Sharing the field among bonds: the XYZ model in a field on an infinite chain of corner-sharing squares

Each site has a spin ½ with Pauli matrices X, Y, Z, and a string is a product of these. H is the sum of h over all shifts of the site numbers by multiples of 3. Enclose the ground-state energy per cell, e₀, for
  (a) h = −5X₁X₂ + Y₁Y₂ + 2Z₁Z₂ − 5X₁X₃ + Y₁Y₃ + 2Z₁Z₃ + 3X₂X₄ − Y₂Y₄ + 2Z₂Z₄ + 3X₃X₄ − Y₃Y₄ + 2Z₃Z₄ − 3Z₁ − 8Z₂ − 8Z₃
  (b) h = −5X₁X₂ − 2Y₁Y₂ − 5X₁X₃ − 2Y₁Y₃ + 2X₂X₄ − Z₂Z₄ + 2X₃X₄ − Z₃Z₄ − 3Z₁ − 8Z₂ − 8Z₃
  (c) h = −5X₁X₂ − 2Y₁Y₂ − Z₁Z₂ − 5X₁X₃ − 2Y₁Y₃ − Z₁Z₃ − 2X₂X₄ + Y₂Y₄ + 2Z₂Z₄ − 2X₃X₄ + Y₃Y₄ + 2Z₃Z₄ − 8Z₁ − 4Z₂ − 4Z₃

Bounds are rounded outwards (lower ones down, upper ones up). Percentages come from the rounded numbers as printed.

(a) Giving each term its own lowest eigenvalue, e₀ ≥ −47. On one bond, ZZ = q = ±1 is conserved, so YY = −qXX and the second Z is q times the first. That leaves two anticommuting strings, so xXX + yYY + zZZ with fields −b and −b′ has the lowest level qz − √((x − qy)² + (b + qb′)²), listed below for q = 1 and then −1. Each site's field may be divided among its bonds so as to raise the total. Split h, up to shifts, into the left sides of
  −5X₁X₂ + Y₁Y₂ + 2Z₁Z₂ − (1/2)Z₁ − 5Z₂ ≥ min(2 − √(6² + (11/2)²), −2 − √(4² + (9/2)²)) = −2 − √145/2
  −5X₁X₃ + Y₁Y₃ + 2Z₁Z₃ − (1/2)Z₁ − 5Z₃ ≥ −2 − √145/2
  3X₂X₄ − Y₂Y₄ + 2Z₂Z₄ − 3Z₂ − Z₄ ≥ min(2 − √(4² + 4²), −2 − √(2² + 2²)) = −2 − 2√2
  3X₃X₄ − Y₃Y₄ + 2Z₃Z₄ − 3Z₃ − Z₄ ≥ −2 − 2√2
So e₀ ≥ −8 − 4√2 − √145 ≥ −25.6985.

For an upper bound, start from the uniform mixture with X₁X₂ = X₁X₃ = 1, X₃X₄ = −1, repeated every three sites. With c = cos θ and s = sin θ, U = exp(iθG/2) has U†PU = cP + i·sPG if P anticommutes with G. Apply U, with all its repeats, in turn for
  G = X₁Y₃, c₁ = 21/29, s₁ = 20/29
  G = X₁Y₂, c₂ = 21/29, s₂ = 20/29
Only products of the fixed strings have nonzero means in the starting state, so ⟨X₁X₂⟩ = c₂ = 21/29, ⟨Y₁Y₂⟩ = ⟨Z₁Z₂⟩ = ⟨Y₁Y₃⟩ = ⟨Z₁Z₃⟩ = ⟨Y₂Y₄⟩ = ⟨Z₂Z₄⟩ = ⟨Y₃Y₄⟩ = ⟨Z₃Z₄⟩ = ⟨Z₁⟩ = 0, ⟨X₁X₃⟩ = c₁ = 21/29, ⟨X₂X₄⟩ = −c₂ = −21/29, ⟨X₃X₄⟩ = −c₁ = −21/29, ⟨Z₂⟩ = s₂ = 20/29, ⟨Z₃⟩ = s₁ = 20/29. This gives ⟨h⟩ = −5·(21/29) − 5·(21/29) + 3·(−21/29) + 3·(−21/29) − 8·(20/29) − 8·(20/29) = −656/29 ≤ −22.6206.

Hence −25.6985 ≤ e₀ ≤ −22.6206, a gap of 14% of the trial energy's depth below the spectrum's mean (at 0). A ring of 12 sites gives −23.375 (uncertified).

(b) Term by term, e₀ ≥ −39. Split h, up to shifts, into the left sides of
  −5X₁X₂ − 2Y₁Y₂ − (5/2)Z₁ − 4Z₂ ≥ min(−√(3² + (13/2)²), −√(7² + (3/2)²)) = −√205/2
  −5X₁X₃ − 2Y₁Y₃ − 2Z₁ − 5Z₃ ≥ min(−√(3² + 7²), −√(7² + 3²)) = −√58
  2X₂X₄ − Z₂Z₄ − 4Z₂ + Z₄ ≥ min(−1 − √(2² + 3²), 1 − √(2² + 5²)) = −1 − √13
  2X₃X₄ − Z₃Z₄ − 3Z₃ + (1/2)Z₄ ≥ min(−1 − √(2² + (5/2)²), 1 − √(2² + (7/2)²)) = −1 − √41/2
So e₀ ≥ −2 − √13 − √41/2 − √58 − √205/2 ≥ −23.5818.

For an upper bound, start from the uniform mixture with X₁X₂ = X₁X₃ = 1, X₂X₄ = −1, repeated every three sites. Apply U, with all its repeats, in turn for
  G = Y₂X₄, c₁ = 3/5, s₁ = −4/5
  G = X₁Y₃, c₂ = 3/5, s₂ = 4/5
  G = Y₁X₂, c₃ = 24/25, s₃ = 7/25
Then ⟨X₁X₂⟩ = c₁c₃ = 72/125, ⟨Y₁Y₂⟩ = −s₁s₃ = 28/125, ⟨X₁X₃⟩ = c₂c₃ = 72/125, ⟨Y₁Y₃⟩ = 0, ⟨X₂X₄⟩ = −c₁c₃ = −72/125, ⟨Z₂Z₄⟩ = −c₁s₁c₃s₃ = 2016/15625, ⟨X₃X₄⟩ = −c₂c₃ = −72/125, ⟨Z₃Z₄⟩ = c₁s₂s₃ = 84/625, ⟨Z₁⟩ = c₁s₃ = 21/125, ⟨Z₂⟩ = −s₁c₃ = 96/125, ⟨Z₃⟩ = s₂ = 4/5. This gives ⟨h⟩ = −5·(72/125) − 2·(28/125) − 5·(72/125) + 2·(−72/125) − 2016/15625 + 2·(−72/125) − 84/625 − 3·(21/125) − 8·(96/125) − 8·(4/5) ≤ −21.8234.

Hence −23.5818 ≤ e₀ ≤ −21.8234, a gap of 8.1% of the trial energy's depth below the spectrum's mean (at 0). A ring of 12 sites gives −22.598.

(c) Term by term, e₀ ≥ −42. Split h, up to shifts, into the left sides of
  −5X₁X₂ − 2Y₁Y₂ − Z₁Z₂ − 2Z₁ − 2Z₂ ≥ min(−1 − √(3² + 4²), 1 − √(7² + 0²)) = −6
  −5X₁X₃ − 2Y₁Y₃ − Z₁Z₃ − 2Z₁ − 2Z₃ ≥ −6
  −2X₂X₄ + Y₂Y₄ + 2Z₂Z₄ − 2Z₂ − 2Z₄ ≥ min(2 − √(3² + 4²), −2 − √(1² + 0²)) = −3
  −2X₃X₄ + Y₃Y₄ + 2Z₃Z₄ − 2Z₃ − 2Z₄ ≥ −3
So e₀ ≥ −18.

Both values of q tie on every bond, as these fields are tuned to make a product state exact. With ⟨Z⟩ = 1/2 and ⟨X⟩ = √3/2 on every site, ⟨h⟩ = −14·(3/4) + 2·(1/4) − 16·(1/2) = −18. The bounds meet, so e₀ = −18.